When do the charges 4 and −5 bind the state (0,2,1)?

An electron in ℝ³ has H = −½Δ − 4/r_A + 5/r_B in atomic units, with A and B fixed R apart. In ξ = (r_A+r_B)/R and η = (r_B−r_A)/R, that state has axial angular momentum m = 1, no node in ξ and 2 nodes in η. We enclose the critical distance R* beyond which its energy E is negative.

Bounds are rounded outwards (lower ones down, upper ones up). Gaps and percentages come from the printed bounds, and the last table's shares are rounded down.

Far apart it is A's n = 4 parabolic state with n₁ = 0 and n₂ = 2, and E ≈ −1/2 + 5/R + 15/R², whose first two terms cancel at R = 10. By scaling, a level once bound stays so as R grows. At zero energy, 2r_Ar_B·H splits into X = −∂(ξ²−1)∂ + 1/(ξ²−1) + Rξ and Y = −∂(1−η²)∂ + 1/(1−η²) − 9Rη. The state is bound exactly when X's lowest eigenvalue α and Y's third β have α + β < 0.
Put κ² = 2R and x = κ(ξ−1). Expand in Laguerre functions, f = √x e^(−x/2) Σ cₖLₖ⁽¹⁾(x), whose squared norms go as the binomials C(k+1,1). X is the diagonal κ(2k+2) + κ²/2 + ¼, plus D†D with D = x d/dx + ½, minus 0.5κ/(x+2κ). D†D is a sum of squares, Σ ¼C(k+1,1)[k·cₖ₋₁ − (k+2)cₖ₊₁]². The last term is −1/4 plus more squares, since f²x/(x+2κ) is the minimum of (f−d)² + xd²/(2κ) over a second series d with coefficients dₖ. On series Σ (2l+1)uₗPₗ⁽¹⁾(η) of associated Legendre functions, Y has the form Σ C(l+1,2)[(2l+1)(l²+l−9R)uₗ² + 9R(l+2)(uₗ−uₗ₊₁)²]. Dropping squares lowers every eigenvalue, setting coefficients to zero raises it, and the negative pivots of Gaussian elimination count a form's negative eigenvalues. Forms are shown rounded, but their pivots come from the exact ones.

Take κ = 4.7, so R = 11.045, and drop the squares that reach k ≥ 3 or l ≥ 13. X − 20 leaves a tail ≥ 28.6 and
0.445c₀² + 19.69c₁² + 57.74c₂² + 0.25(2c₁)² + 0.5(c₀ − 3c₂)² + 0.25(c₀ − d₀)² + 0.5(c₁ − d₁)² + 0.75(c₂ − d₂)² + 0.05319(d₀ − d₁)² + 0.1596(d₁ − d₂)²,
with the pivots 0.303 (d₀), 0.989 (c₀), 0.701 (d₁), 20.8 (c₁), 0.873 (d₂), 60.0 (c₂), so α ≥ 20. Y + 20 leaves a tail ≥ 102 and this matrix:
l | diagonal | to l+1 | pivot
1 | 66 | −298.2 | 66.0
2 | 390 | −1193 | −957
3 | 1344 | −2982 | 2830
4 | 3600 | −5964 | 458
5 | 8250 | −10438 | −69475
6 | 16926 | −16700 | 18494
7 | 31920 | −25050 | 16840
8 | 56304 | −35786 | 19041
9 | 94050 | −49205 | 26794
10 | 150150 | −65607 | 59788
11 | 230736 | −85289 | 158743
12 | 234650 | – | 188825
With 2 negative pivots, β ≥ −20, so R* ≥ 11.045.

Take κ = 4.9, so R = 12.005, and zero the coefficients with k ≥ 3 or l ≥ 13. X − 23 leaves the form
−1.195c₀² + 17.21c₁² + 55.22c₂² + 0.25(2c₁)² + 0.5(c₀ − 3c₂)² + 0.75(2c₁)² + (3c₂)² + 0.25(c₀ − d₀)² + 0.5(c₁ − d₁)² + 0.75(c₂ − d₂)² + 0.05102(d₀ − d₁)² + 0.1531(d₁ − d₂)² + 0.3061d₂²,
with the pivots 0.301 (d₀), −0.653 (c₀), 0.698 (d₁), 21.4 (c₁), 1.18 (d₂), 72.4 (c₂), so α < 23. Y + 23 leaves this matrix:
l | diagonal | to l+1 | pivot
1 | 75 | −324.1 | 75.0
2 | 435 | −1297 | −966
3 | 1470 | −3241 | 3210
4 | 3870 | −6483 | 597
5 | 8745 | −11345 | −61595
6 | 17745 | −18152 | 19835
7 | 33180 | −27227 | 16569
8 | 58140 | −38896 | 13397
9 | 96615 | −53482 | −16314
10 | 153615 | −71310 | 328944
11 | 235290 | −92703 | 219831
12 | 349050 | – | 309957
With 3 negative pivots, β < −23, so R* < 12.005.

With R tuned, longer cuts close in on R*:
Laguerre terms | Legendre terms | R* ≥ | R* < | gap/R* | time
2 | 4 | 4.50 | none | – | 6 ms
2 | 6 | 8.0 | 42.7 | 304% | 6 ms
2 | 8 | 9.7 | 12.6 | 25% | 9 ms
2 | 10 | 11.13 | 11.48 | 3.1% | 8 ms
3 | 12 | 11.4200 | 11.4242 | 0.037% | 8 ms
4 | 14 | 11.4223 | 11.4237 | 0.012% | 10 ms
6 | 14 | 11.423508 | 11.423539 | 0.00027% | 10 ms
9 | 16 | 11.4235348 | 11.4235349 | 8.8×10⁻⁷% | 20 ms
The estimate 10 was 12% too small.

Past 11.4, separation at E < 0 encloses the energy:
R | E | share of −1/2, at least | large-R series
13 | [−0.0537, −0.0536] | 10% | −0.0266
15 | [−0.113, −0.112] | 22% | −0.100
18 | [−0.181, −0.180] | 36% | −0.176
23 | [−0.256, −0.255] | 51% | −0.254
34 | [−0.340, −0.339] | 67% | −0.340
57 | [−0.408, −0.407] | 81% | −0.408